A donor with three different masses

The masses along x, y and z are 1, 2.5 and 4. In effective atomic units H = ½p_x² + 0.2p_y² + 0.125p_z² − 1/r. Enclose E, the lowest level with odd parity under x → −x, odd parity under y → −y and even parity under z → −z, in the 3D continuum.

Bounds are rounded outwards (lower ones down, upper ones up). Gaps and percentages come from the printed numbers.

Lowering every inverse mass to 0.25 leaves a Coulomb level with n = 3, so E ≥ −1/(2·0.25·3²) ≥ −0.22223. The kinetic energy contains 0.125(p_x² + p_y² + p_z²), 0.075(p_x² + p_y²) and 0.3p_x². Each can take part of the charge, as a Coulomb problem in 3, 2 and 1 dimensions with n ≥ 3, 5/2 and 1. Shares in the ratio 2.25 : 0.9375 : 0.6 give E ≥ −1/7.575 ≥ −0.13202. From above, the trial function r² e^(−λr) with nℓ, abs(m) = 3d, 2 has ⟨H⟩ = (89/280)λ² − (1/3)λ, and λ = 0.52 gives E ≤ −0.08738.

To prove E ≥ ε, show that H − ε has no negative eigenvalue. For a share t of the kinetic energy, write H − ε = [t(p² + λ²)/2 − 1/r] + W. The bracket is diagonal in the Sturmians, which are Coulomb functions with the common exponent λ and ⟨1/r⟩ = 1. Its entries are tλn − 1, with n = radial nodes + ℓ + 1, so only the first few are negative. W is a sum of squares ‖Xψ‖². Projecting each Xψ on a few Sturmians can only lower it, and leaves a finite matrix (Bazley–Fox).

Take t = 0.25, λ = 0.92 and ε = −0.10581, so that W = 0.375p_x² + 0.075p_y² + 0.00001. Drop the last term, which is positive. Let c₁ to c₅ be ψ's coefficients on (nℓ, abs(m)) = (3d, 2), (4d, 2), (5d, 2), (5g, 4), (5g, 2). The bracket is nonnegative on all others, and on these it gives
  −0.31c₁² − 0.08c₂² + 0.15c₃² + 0.15c₄² + 0.15c₅².
Projected on n ≤ 4, the term in p_x² adds
  0.4140(c₁ + (√6/12)c₂ − (√21/42)c₃ − (5/8)c₄ + (5√7/56)c₅)²
  + 0.2588(c₂ + (√14/7)c₃ + (√6/12)c₄ − (√42/84)c₅)²
  + 0.1725(c₃)²
  + 0.1725(c₄)²
  + 0.1725(c₅)².
The term in p_y² adds
  0.08280(c₁ + (√6/12)c₂ − (√21/42)c₃ + (5/8)c₄ + (5√7/56)c₅)²
  + 0.05175(c₂ + (√14/7)c₃ − (√6/12)c₄ − (√42/84)c₅)²
  + 0.03450(c₃)²
  + 0.03450(c₄)²
  + 0.03450(c₅)².
The sum has the diagonal 0.187, 0.251, 0.452, 0.564, 0.387. Eliminating c₅ down to c₁ gives the pivots 0.387, 0.557, 0.447, 0.198, 0.019. With no negative pivots, E ≥ −0.10581.

Now every square is projected on n ≤ N + 1 and ℓ ≤ max ℓ + 1. The upper bound is Rayleigh–Ritz's on n ≤ N, with its own λ, and both are checked in interval arithmetic.
N | max ℓ | functions | λ | t | lower | upper | gap/binding | seconds, given λ
3 | 2 | 1 | 0.9 | 0.25 | −0.1035 | −0.0872 | 0.17 | 0.04
4 | 3 | 2 | 0.75 | 0.24 | −0.1005 | −0.0873 | 0.14 | 0.03
5 | 4 | 5 | 0.85 | 0.25 | −0.09547 | −0.09401 | 0.015 | 0.03
7 | 6 | 14 | 0.85 | 0.25 | −0.094891 | −0.09471 | 0.0019 | 0.02
9 | 8 | 30 | 1 | 0.18 | −0.0948489 | −0.0948330 | 1.7e-4 | 0.02
12 | 11 | 70 | 1 | 0.18 | −0.09484145 | −0.0948396 | 2.0e-5 | 0.04
16 | 12 | 154 | 1.2 | 0.13 | −0.094840717 | −0.094840631 | 9.1e-7 | 0.07
The binding energy obeys 0.094840631 ≤ −E ≤ 0.094840717, and relative gaps use its lower end. The earlier lower bounds fall short of the best upper one by 134% (heaviest mass), 39% (split charge) and 12% (the worked projection).

At N = 12 and ε = −0.09484145, W = 0.41p_x² + 0.11p_y² + 0.035p_z² + 0.00484145. Without the term in p_x², the bound is −0.21; without p_y², the bound is −0.124; without p_z², the bound is −0.0979.

Keeping only the lowest angular momenta, at N = 12 and the same λ, with t searched afresh:
max ℓ | its weight in ψ at N = 16 (uncertified) | lower | upper
2 | 0.9174 | −0.1017 | −0.0873
4 | 0.0774 | −0.09533 | −0.09411
6 | 0.0049 | −0.094873 | −0.094782
8 | 2.9e-4 | −0.0948436 | −0.0948358

The best Ritz function's moments (uncertified), with the first trial's in brackets, are ⟨1/r⟩ ≈ 0.190 (0.173), ⟨x²⟩ ≈ 26.1 (22.2), ⟨y²⟩ ≈ 14.5 (22.2), ⟨z²⟩ ≈ 3.60 (7.40), ⟨p_x²⟩ ≈ 0.100 (0.116), ⟨p_y²⟩ ≈ 0.175 (0.116) and ⟨p_z²⟩ ≈ 0.0772 (0.0386).

Varying the mass along z:
mass along z | binding at least | at most
1.2 | 0.081398 | 0.081405
2.8 | 0.091236 | 0.091237
4 | 0.094840 | 0.094841
5.6 | 0.097941 | 0.097942

The sector's lowest level of H + gp_z² is concave in g, and its slope is the mean ⟨p_z²⟩. So the chords between lower bounds at ±g and E ≤ −0.094840631 enclose that mean.
g | lower at g | lower at −g | mean ≥ | ≤
0.04 | −0.092063721 | −0.098371217 | 0.069 | 0.089
0.004 | −0.094535602 | −0.095153087 | 0.0762 | 0.0782
0.0004 | −0.094809885 | −0.094871621 | 0.07686 | 0.07748